Is the CCSD density matrix that of any state? Cyanogen bromide (BrCN) with Br–C–N at 105°, (10e, 9o)

The model geometry is linear, with these bond lengths in Å: C–Br 1.78; C–N 1.16. From there the angle Br–C–N is set to 105°. H is the Coulomb Hamiltonian of 10 electrons in the 9 natural orbitals of a ¹A′ CASSCF/cc-pVDZ solution, with 19 inner orbitals (14 a′, 5 a″) kept full. This finite model is defined by its integrals in double precision, and its lower bounds say nothing about the continuum.

Orbitals (Cs labels; main atomic weights):
1 (a′): mainly s; N 2s 76%, C 2s 10%
2 (a′): σ(C–N); N 2p 65%, C 2s 20%
3 (a′): σ(C–Br); Br 4p 43%, C 2p 38%
4 (a″): π(C–N); N 2p 56%, C 2p 42%
5 (a′): in-plane π(C–N); C 2p 42%, N 2p 36%
6 (a′): in-plane π*(C–N); N 2p 54%, C 2p 26%
7 (a″): π*(C–N); C 2p 54%, N 2p 43%
8 (a′): σ*(C–Br); C 2p 44%, Br 4p 37%
9 (a′): σ*(C–N); C 2s 26%, C 2p 25%, N 2p 24%

The determinant Φ with occupations |222220000⟩ lies at −2664.5835 hartree. E is H's lowest singlet eigenvalue, in millihartree (mEh) from there, and −E will be called the correlation energy. Which positivity conditions do the CCSD moments break, and does that take the CCSD energy below E?

Energy bounds are rounded outwards (lower ones down, upper ones up), and the Hartree–Fock, MP2, CCSD and CCSD(T) energies towards E. The bounds' gaps, and the percentages that follow, come from the printed numbers.

⟨H⟩ is linear in the one- and two-electron density matrices (the moments), so its minimum under conditions that every state obeys is a lower bound, here certified in interval arithmetic. The minimizing moments are called the optimum. With annihilators a, occupations n = a†a and their total N, ⟨B†B⟩ ≥ 0 for any linear combination B of monomials aa (D), a†a† (Q) or a†a (G). For aaa (T1) or a†aa (T2), the three-electron terms cancel in ⟨B†B + BB†⟩ ≥ 0. The moments are spin-invariant, and obey the sum rules ⟨X(N − 10)⟩ = ⟨XS_z⟩ = 0 for X = 1 or a†a.

Full CI (2,744 ¹A′ functions) gives a state Ψ with the leading weights |222220000⟩ 0.897, |222202000⟩ 0.029, |222111100⟩ 0.021, |222020200⟩ 0.014, |220220020⟩ 0.0049, |212120101⟩ 0.0040. Ψ proves E ≤ −163.273 and is numerically exact, so a lower bound's gap to that is its own slack. MP2, CCSD (iterated from the CISD amplitudes) and CCSD(T) are floating-point values for the same H, on the restricted Hartree–Fock solution that Φ relaxes to. Its HOMO–LUMO gap is 0.62 hartree. In mEh from Φ, it lies at −3.739, MP2 at −148.625, CCSD at −159.182 and CCSD(T) at −161.662.

The CCSD moments are symmetrized matrix elements between its left (Λ) and right states. They obey the sum rules and give its energy, but since the two states differ, squares need not be positive. Like the optima, they are uncertified. In this selection, n with no arrow counts both spins, and S is an orbital's spin.
rounded mean of | Ψ | CCSD | DQG+T1+T2 | DQG
n₁ | 1.992 | 1.994 | 1.992 | 1.987
n₂ | 1.984 | 1.985 | 1.984 | 1.976
n₃ | 1.970 | 1.971 | 1.969 | 1.963
n₄ | 1.935 | 1.940 | 1.933 | 1.921
n₅ | 1.903 | 1.913 | 1.901 | 1.885
n₆ | 0.105 | 0.094 | 0.107 | 0.131
n₇ | 0.069 | 0.064 | 0.072 | 0.084
n₈ | 0.024 | 0.023 | 0.024 | 0.032
n₉ | 0.018 | 0.017 | 0.018 | 0.022
a†₆↑a†₆↓a₅↓a₅↑ | −0.170 | −0.161 | −0.171 | −0.187
a†₇↑a†₇↓a₄↓a₄↑ | −0.122 | −0.120 | −0.124 | −0.125
a†₈↑a†₈↓a₃↓a₃↑ | −0.074 | −0.073 | −0.074 | −0.089
S₄·S₇ | −0.015 | −0.014 | −0.015 | −0.016
S₅·S₆ | −0.014 | −0.014 | −0.014 | −0.012

An eigenvalue is the least value of a condition's mean square over B with coefficients of norm 1. For the CCSD moments:
condition | eigenvalue | its operator B
D | −0.00035 | 0.83 a₇↓a₇↑ − 0.51 a₆↓a₆↑ + 0.12 a₈↓a₆↑ − 0.12 a₈↑a₆↓ + …
Q | −0.00042 | 0.75 a†₄↑a†₄↓ − 0.64 a†₅↑a†₅↓ + …
G | −0.00036 | 0.53 a†₄↑a₇↑ − 0.53 a†₄↓a₇↓ − 0.45 a†₅↑a₆↑ + 0.45 a†₅↓a₆↓ + …
T1 | −0.00026 | 0.73 a₆↓a₆↑a₁↑ − 0.51 a₇↓a₇↑a₁↑ + 0.21 a₆↓a₆↑a₂↑ − 0.20 a₈↓a₆↑a₁↑ + 0.19 a₈↑a₆↓a₁↑ + …
T2 | −0.00054 | 0.37 n₆↓a₆↑ + 0.35 a†₄↑a₇↑a₅↑ + 0.23 n₇↑a₆↑ + 0.22 a†₄↓a₇↑a₅↓ + 0.21 n₈↓a₆↑ + …

CCSD violates D, for example on orbitals 4 [π(C–N)], 5 [in-plane π(C–N)], 6 [in-plane π*(C–N)] and 7 [π*(C–N)]. Take B₁ = a₅↓a₄↑, B₂ = a₅↑a₄↓ and B₃ = a₇↓a₆↑.
rounded mean of | Ψ | CCSD
B₁†B₁ = n₄↑n₅↓ | 0.93062 | 0.93548
B₂†B₂ = n₄↓n₅↑ | 0.93062 | 0.93548
B₃†B₃ = n₆↑n₇↓ | 0.01202 | 0.00907
B₁†B₂ = a†₄↑a†₅↓a₅↑a₄↓ | −0.00743 | −0.00751
B₁†B₃ = a†₄↑a†₅↓a₇↓a₆↑ | −0.04435 | −0.04435
B₂†B₃ = a†₄↓a†₅↑a₇↓a₆↑ | 0.08523 | 0.08156
For B = B₁ − 2B₂ + 22B₃, the last column gives ⟨B†B⟩ = 0.93548 + 4×0.93548 + 484×0.00907 + 4×0.00751 − 44×0.04435 − 88×0.08156 = −0.03136, against 1.04886 in Ψ.

CCSD violates Q, for example on orbitals 4 [π(C–N)], 5 [in-plane π(C–N)] and 7 [π*(C–N)]. Take B₁ = a†₇↑a†₇↓, B₂ = a†₅↑a†₅↓ and B₃ = a†₄↑a†₄↓.
rounded mean of | Ψ | CCSD
B₁†B₁ = (1−n₇↑)(1−n₇↓) = 1 − n₇↑ − n₇↓ + n₇↑n₇↓ | 0.94986 | 0.95318
B₂†B₂ = (1−n₅↑)(1−n₅↓) = 1 − n₅↑ − n₅↓ + n₅↑n₅↓ | 0.03368 | 0.02874
B₃†B₃ = (1−n₄↑)(1−n₄↓) = 1 − n₄↑ − n₄↓ + n₄↑n₄↓ | 0.01683 | 0.01527
B₁†B₂ = a₇↓a₇↑a†₅↑a†₅↓ = a†₅↑a†₅↓a₇↓a₇↑ | −0.02800 | −0.02845
B₁†B₃ = a₇↓a₇↑a†₄↑a†₄↓ = a†₄↑a†₄↓a₇↓a₇↑ | −0.12187 | −0.11956
B₂†B₃ = a₅↓a₅↑a†₄↑a†₄↓ = a†₄↑a†₄↓a₅↓a₅↑ | 0.00657 | 0.00720
For B = B₁ − B₂ + 8B₃, the last column gives ⟨B†B⟩ = 0.95318 + 0.02874 + 64×0.01527 + 2×0.02845 − 16×0.11956 − 16×0.00720 = −0.01206, against 0.06162 in Ψ.

CCSD violates G, for example on orbitals 4 [π(C–N)], 5 [in-plane π(C–N)], 6 [in-plane π*(C–N)] and 7 [π*(C–N)]. Take B₁ = a†₇↑a₅↓, B₂ = a†₆↑a₄↓ and B₃ = a†₄↑a₆↓.
rounded mean of | Ψ | CCSD
B₁†B₁ = n₅↓(1−n₇↑) = n₅↓ − n₅↓n₇↑ | 0.92766 | 0.93282
B₂†B₂ = n₄↓(1−n₆↑) = n₄↓ − n₄↓n₆↑ | 0.92517 | 0.93039
B₃†B₃ = (1−n₄↑)n₆↓ = n₆↓ − n₄↑n₆↓ | 0.01023 | 0.00745
B₁†B₂ = a†₅↓a₇↑a†₆↑a₄↓ = −a†₅↓a†₆↑a₇↑a₄↓ | 0.00374 | 0.00413
B₁†B₃ = a†₅↓a₇↑a†₄↑a₆↓ = a†₄↑a†₅↓a₇↑a₆↓ | 0.08523 | 0.08156
B₂†B₃ = a†₄↓a₆↑a†₄↑a₆↓ = −a†₄↑a†₄↓a₆↓a₆↑ | 0.01840 | 0.02103
For B = 3B₁ + B₂ − 34B₃, the last column gives ⟨B†B⟩ = 9×0.93282 + 0.93039 + 1156×0.00745 + 6×0.00413 − 204×0.08156 − 68×0.02103 = −0.10553, against 2.48431 in Ψ.

The lower bounds L are:
conditions | L | gap over −E | seconds
DQ | −1297.733 | 695% | 0.5
DQG | −188.631 | 16% | 0.7
DQG+T1 | −174.316 | 6.8% | 1.5
DQG+T1+T2 | −164.527 | 0.77% | 14
Each comes with an identity ⟨H⟩ − L = a sum of squares, which holds for any moments that obey the sum rules. Split by condition, the certificates found give, in mEh:
certificate | moments | D | Q | G | T1 | T2 | rounding | ⟨H⟩ − L
DQ | Ψ | 294.183 | 840.276 | – | – | – | 0.001 | 1134.460
DQ | CCSD | 294.955 | 843.596 | – | – | – | 0.000 | 1138.551
DQG | Ψ | 2.159 | 4.459 | 18.739 | – | – | 0.001 | 25.358
DQG | CCSD | 2.070 | 4.844 | 22.534 | – | – | 0.001 | 29.449
DQG+T1 | Ψ | 0.214 | 0.746 | 4.284 | 5.798 | – | 0.001 | 11.043
DQG+T1 | CCSD | 0.156 | 0.998 | 8.597 | 5.384 | – | −0.001 | 15.134
DQG+T1+T2 | Ψ | 0.005 | 0.026 | 0.397 | 0.000 | 0.826 | 0.000 | 1.254
DQG+T1+T2 | CCSD | 0.011 | 0.119 | 2.124 | 0.000 | 3.091 | 0.000 | 5.345

CCSD is at least 4.091 mEh above E (about 2.5% of −E), although no state has its moments. CCSD(T) is at least 1.611 mEh above E (about 0.99% of −E). MP2 is at least 14.648 mEh above E (about 9.0% of −E).